Choosing moments to bound the energy of a seven-site cluster with 14 bonds in the Hubbard model

The seven sites have one orbital each, and the 14 bonds are 1–2–…–7, 1–3, 1–4, 1–5, 1–6, 1–7, 3–6, 4–6 and 4–7. The Hamiltonian is H = −t Σ hᵢⱼ + U Σ nᵢ↑nᵢ↓, where hᵢⱼ = Σσ (c†ᵢσ cⱼσ + h.c.) hops along a bond. Here t = 1 and U = 8, so energies are in units of t.

E₀ is the lowest energy of this finite lattice model with five electrons. Which of 10 families of constraints raise a lower bound on it most cheaply?

Bounds are rounded outwards (lower ones down, upper ones up). Unless stated otherwise, gaps and percentages come from the printed numbers.

The one-electron levels are −4.323, −0.899, 0, 0.442, 1, 1.603 and 2.177, so five free electrons leave an open shell, with one in the orbital at 0, at a total of −10.44. With the interaction, the best determinant found gives E₀ ≤ −6.282, and a Lanczos vector of spin 1/2 over 735 determinants gives E₀ ≤ −7.249. Their difference, 0.967, serves as the correlation energy.

A ground state chosen with total Sᶻ = ½ makes the matrix ⟨A†B⟩ positive semidefinite for A, B in any list of operators, and has ⟨A†(Σnᵢ − 5)⟩ = ⟨A†(Sᶻ − ½)⟩ = 0, so the least ⟨H⟩ under these conditions is a lower bound. The first list has 1, cᵢσ, nᵢ, nᵢ↑nᵢ↓, cᵢ↑cᵢ↓, the spins Sᵢ and their adjoints. Operators that lead to an impossible sector are set to annihilate the state. Averaging over the four permutations of the sites that preserve H leaves 165 unknown moments, and the bound is −10.443. No state has the optimal moments found. They make site 2 empty, single and double with probabilities p₀ = 0.000, p₁ = 1.000 and p₂ = 0.000, for which Cauchy–Schwarz limits √(⟨h₁₂⟩² + ⟨h₂₃⟩²) to √(8p₁)(√p₀ + √p₂) = 0.00, yet they have √(0.795² + 1.601²) = 1.79.

At site 5 the equations of motion are
  [c₅↑, H] = −c₁↑ − c₄↑ − c₆↑ + 8n₅↓c₅↑,
  [n₅↓c₅↑, H] = 8n₅↓c₅↑ − (n₅↓c₁↑ − S⁻₅c₁↓ + c†₁↓c₅↑c₅↓) − (n₅↓c₄↑ − S⁻₅c₄↓ + c†₄↓c₅↑c₅↓) − (n₅↓c₆↑ − S⁻₅c₆↓ + c†₆↓c₅↑c₅↓).
They suggest some of these 10 candidates, each taken together with adjoints, spin-rotated images and i ↔ j:
- Hubbard operators: nᵢ↓cᵢ↑ on the 7 sites
- bond hops: c†ᵢσ cⱼσ′ on the 14 bonds
- bond pairs: cᵢσ cⱼσ′ on the 14 bonds
- spin-dressed electrons: Sᶻᵢcⱼ↑ + S⁻ᵢcⱼ↓ on the 14 bonds
- pair-dressed holes: c†ⱼ↓cᵢ↑cᵢ↓ on the 14 bonds
- spin-dressed Hubbard operators: Sᶻᵢ(nⱼ↓ − ½)cⱼ↑ + S⁻ᵢ(nⱼ↑ − ½)cⱼ↓ on the 14 bonds
- distant spin dressings: Sᶻᵢcₖ↑ + S⁻ᵢcₖ↓ on the 7 pairs i, k two bonds apart
- distant pair dressings: c†ₖ↓cᵢ↑cᵢ↓ on the 7 pairs i, k two bonds apart
- three-site density matrices: ρ ⪰ 0 on the 26 connected triples
- stationarity conditions: ⟨[H, A†B]⟩ = 0, true of any eigenstate, for A and B of the form cᵢ↑ or nᵢ↓cᵢ↑

Each round tries every candidate left. The table gives the share of the remaining gap that it closes, and in brackets the moments that it adds. Of those that close at least 2% and a third of the round's largest share, the best per added moment is kept. A row ends when its family is kept, and too large means over 3500 moments. We stop after six rounds. Figures for sets whose bounds aren't printed use unrounded values.

candidate | round 1 | round 2 | round 3 | round 4 | round 5 | round 6
Hubbard operators | 71% (68)
bond hops | 66% (467) | 38% (437) | 21% (399) | 12% (272) | 9% (272) | 7% (131)
bond pairs | 39% (292) | 18% (262) | 12% (262) | <0.1% (201) | 0% (201) | 3% (84)
spin-dressed electrons | 0% (429) | 77% (468) | 75% (661)
pair-dressed holes | 45% (345) | 14% (427) | 15% (610) | 29% (720) | 22% (987) | too large
spin-dressed Hubbard operators | 0% (487) | 31% (468) | 40% (722) | 61% (778)
distant spin dressings | 0% (149) | 53% (177)
distant pair dressings | 8% (121) | 9% (163) | 8% (206) | 7% (355) | 4% (526) | 10% (423)
three-site density matrices | 56% (1868) | 61% (1800) | 41% (1752) | 34% (1378) | 37% (1101)
stationarity conditions | 0% (84) | 3% (63) | 3% (63) | 2% (63) | 3% (63) | 11% (14)

round | added | moments | largest block | seconds for the kept set | E₀ ≥ | gap/correlation energy
1 | Hubbard operators | 233 | 14 | 0.1 | −8.163 | 95%
2 | distant spin dressings | 410 | 17 | 0.2 | −7.677 | 44%
3 | spin-dressed electrons | 1071 | 32 | 1.4 | −7.358 | 11%
4 | spin-dressed Hubbard operators | 1849 | 47 | 5.3 | −7.292 | 4.4%
5 | three-site density matrices | 2950 | 47 | 25 | −7.276 | 2.8%
6 | stationarity conditions | 2964 | 47 | 24 | −7.273 | 2.5%

The spin-dressed electrons work together with the Hubbard operators: they raise the bound by under 0.001 in round 1, but by 0.700 in round 2. Once the Hubbard operators are in, the gain from bond hops falls from 2.123 to 0.343. Leaving one family out of the final set multiplies its gap by 24 (Hubbard operators), 1.66 (distant spin dressings), 4.0 (spin-dressed electrons), 2.6 (spin-dressed Hubbard operators), 1.74 (three-site density matrices) and 1.13 (stationarity conditions).

Here are some uncertified moments of the optima found, beside the symmetry-averaged trial state's. Spin correlations are left out where the energy needn't fix them yet.

moment | round 1 | round 2 | round 6 | trial state
⟨n₁⟩ | 0.602 | 0.603 | 0.542 | 0.537
⟨n₂⟩ | 0.779 | 0.774 | 0.850 | 0.852
⟨n₃⟩ | 0.760 | 0.755 | 0.812 | 0.815
⟨n₄⟩ | 0.574 | 0.594 | 0.545 | 0.545
⟨n₅⟩ | 0.855 | 0.840 | 0.853 | 0.853
⟨n₁↑n₁↓⟩ | 0.023 | 0.024 | 0.025 | 0.025
⟨n₂↑n₂↓⟩ | 0.007 | 0.012 | 0.025 | 0.025
⟨n₃↑n₃↓⟩ | 0.017 | 0.023 | 0.031 | 0.031
⟨n₄↑n₄↓⟩ | 0.020 | 0.023 | 0.022 | 0.022
⟨n₅↑n₅↓⟩ | 0.014 | 0.020 | 0.023 | 0.023
⟨h₁₂⟩ | 0.805 | 0.759 | 0.712 | 0.702
⟨h₁₃⟩ | 0.576 | 0.681 | 0.837 | 0.841
⟨h₁₄⟩ | 0.608 | 0.580 | 0.702 | 0.711
⟨h₁₅⟩ | 0.575 | 0.526 | 0.365 | 0.362
⟨h₂₃⟩ | 0.874 | 0.920 | 0.880 | 0.878
⟨S₁·S₂⟩ | – | – | −0.047 | −0.044
⟨S₁·S₃⟩ | – | – | −0.146 | −0.147
⟨S₁·S₄⟩ | – | – | −0.066 | −0.069
⟨S₁·S₅⟩ | – | – | −0.038 | −0.034

The mean occupations per one-electron orbital, each rounded on its own, are:

level | round 1 | round 2 | round 6 | trial state
−4.323 | 1.925 | 1.880 | 1.835 | 1.835
−0.899 | 1.335 | 1.433 | 1.497 | 1.497
0.000 | 1.003 | 0.970 | 0.999 | 1.000
0.442 | 0.582 | 0.503 | 0.385 | 0.377
1.000 | 0.124 | 0.063 | 0.053 | 0.052
1.603 | 0.025 | 0.063 | 0.124 | 0.126
2.177 | 0.006 | 0.088 | 0.107 | 0.113

With the multipliers checked in interval arithmetic, the families kept give −7.273 ≤ E₀ ≤ −7.249. For other values of U, here is the bracket with the first list and Hubbard operators, and the share of it that one more family closes. Families that would need 1800 moments or more in the original model are left out.

U | −8 | −2 | 1 | 2 | 4 | 16
E₀ ≤ | −21.684 | −12.487 | −9.685 | −9.082 | −8.221 | −6.408
E₀ ≥ | −22.994 | −12.815 | −9.756 | −9.309 | −8.771 | −7.519
bond hops | 28% | 59% | 42% | 41% | 41% | 33%
bond pairs | 0% | 0% | 1% | 4% | 14% | 16%
spin-dressed electrons | 16% | 32% | 69% | 73% | 76% | 75%
pair-dressed holes | 37% | 50% | 34% | 24% | 18% | 12%
spin-dressed Hubbard operators | 8% | 10% | 23% | 22% | 24% | 44%
distant spin dressings | 10% | 26% | 60% | 57% | 54% | 53%
distant pair dressings | 16% | 28% | 23% | 17% | 12% | 7%
stationarity conditions | 4% | 4% | 3% | 3% | 3% | 5%